Quantum bond vibrations in the dianion of indenyl, C₉H₇²⁻

In a Su–Schrieffer–Heeger model without Coulomb terms, 11 π electrons in all, each of spin ½, move on 9 carbon atoms, bonded along 1–2–3–4–5–6–7–8–9–1, 4–8. The one-electron matrix h has −t on each of the 10 bonds, and each t is the coordinate of its own untruncated oscillator, with the potential (t − 1)²/κ and the quantum ω. In units of an unstrained bond's hopping, κ = 0.4 and ω = 0.1. Enclose the ground energy E, counted from the free oscillators' zero-point energy.

Bounds are rounded outwards (lower ones down, upper ones up), and both terms of a bond's energy are rounded so as to lower it. The tables' gaps come from the printed numbers.

At t = 1, det(x + h) = (x⁴ + 2x³ − 2x² − 3x + 1)(x⁵ − 2x⁴ − 4x³ + 7x² + 3x − 4). The occupied Hückel levels are −2.323, −1.545, −1.194, −0.729, −0.295, 0.902, the last singly, which before rounding give −11.269. A Lewis structure that doubles 1–9, 3–4, 5–6, at t = 1.4, gives E ≤ −3·2.4 = −7.2.

At any geometry the electrons' energy is at least −tr|X| + 2μ, with X = h − μ, and tr|X| ≤ tr(A + XA⁻¹X)/2 for every matrix A > 0. That is quadratic in the t's, so H lies above a set of softened harmonic oscillators. For μ = 0 and a diagonal A, each atom adds −A/2. A bond gains −ct², with c the mean of 1/A on its two atoms, and its ground energy is −c/(1 − κc) + (ω/2)(√(1 − κc) − 1).
A = 1.9, as in McClelland's bound, gives E ≥ −9·0.95 − 10(0.6667 + 0.0056) = −15.273. Better, take A = 1.8 on the seven atoms with two bonds and 2.2 on the two atoms with three bonds:
five bonds of type 2–2: c = 5/9, 1 − κc = 7/9, energy −0.7143 − 0.006
four bonds of type 2–3: c = 50/99, 1 − κc = 79/99, energy −0.633 − 0.0054
one bond of type 3–3: c = 5/11, 1 − κc = 9/11, energy −0.5556 − 0.0048
So E ≥ −(7·1.8 + 2·2.2)/2 − 5·0.7203 − 4·0.6384 − 1·0.5604 = −15.2155.

From above, relaxing the bonds to t = 1 + κp, with p the bond order, moves the levels to −2.83, −1.93, −1.43, −0.89, −0.37, 1.08, at an elastic cost of 1.293. From the unrounded levels, that determinant gives E ≤ −12.560, and mixing in states with one phonon and one electron–hole pair gives E ≤ −12.586 (20 ms). The tables give upper minus lower bound relative to the upper bound's gain over Hückel, here 1.317. The choice A = |X|, with μ at the Fermi level, makes the inequality exact at one geometry, but here μ lies on the half-filled level, so |X| is singular. The first two rows are worked above, and the last bound is a separate certificate with a full matrix A.
A | E ≥ | gap
a number | −15.273 | 204%
by number of bonds | −15.2155 | 200%
optimized (9 ms) | −12.797 | 16%

The optimized A leaves frequencies of 0.48, 0.56, 0.60, 0.64, 0.76, 0.77, 0.80, 0.85, 0.85, 0.87 times ω. Against the determinant it loses 0.237, 41% of that in the potential's minimum and 59% in zero-point energy, while the phonon admixture gains 0.026. Uncertified:
bonds | relaxed t | mean t in the lower bound
1–2 | 1.27 | 1.26
1–9, 2–3 | 1.23 | 1.23
3–4, 8–9 | 1.17 | 1.17
4–5, 5–6, 6–7, 7–8 | 1.24 | 1.24
4–8 | 1.21 | 1.21

one change | range of relaxed t | E ≥, optimized A | E ≤ | gap
ω = 0.03 | as above | −12.686 | −12.568 | 9.1%
ω = 0.3 | as above | −13.036 | −12.628 | 30%
ω = 0.5 | as above | −13.236 | −12.662 | 41%
ω = 1 | as above | −13.669 | −12.728 | 64%
κ = 0.1 | 1.04 to 1.07 | −11.687 | −11.599 | 27%
κ = 0.2 | 1.09 to 1.14 | −12.063 | −11.928 | 20%
κ = 0.3 | 1.13 to 1.20 | −12.432 | −12.257 | 18%
κ = 1.2 | 1.48 to 1.82 | −15.698 | −15.207 | 12%
κ = 1.5 | 1.58 to 2.02 | −16.798 | −16.189 | 12%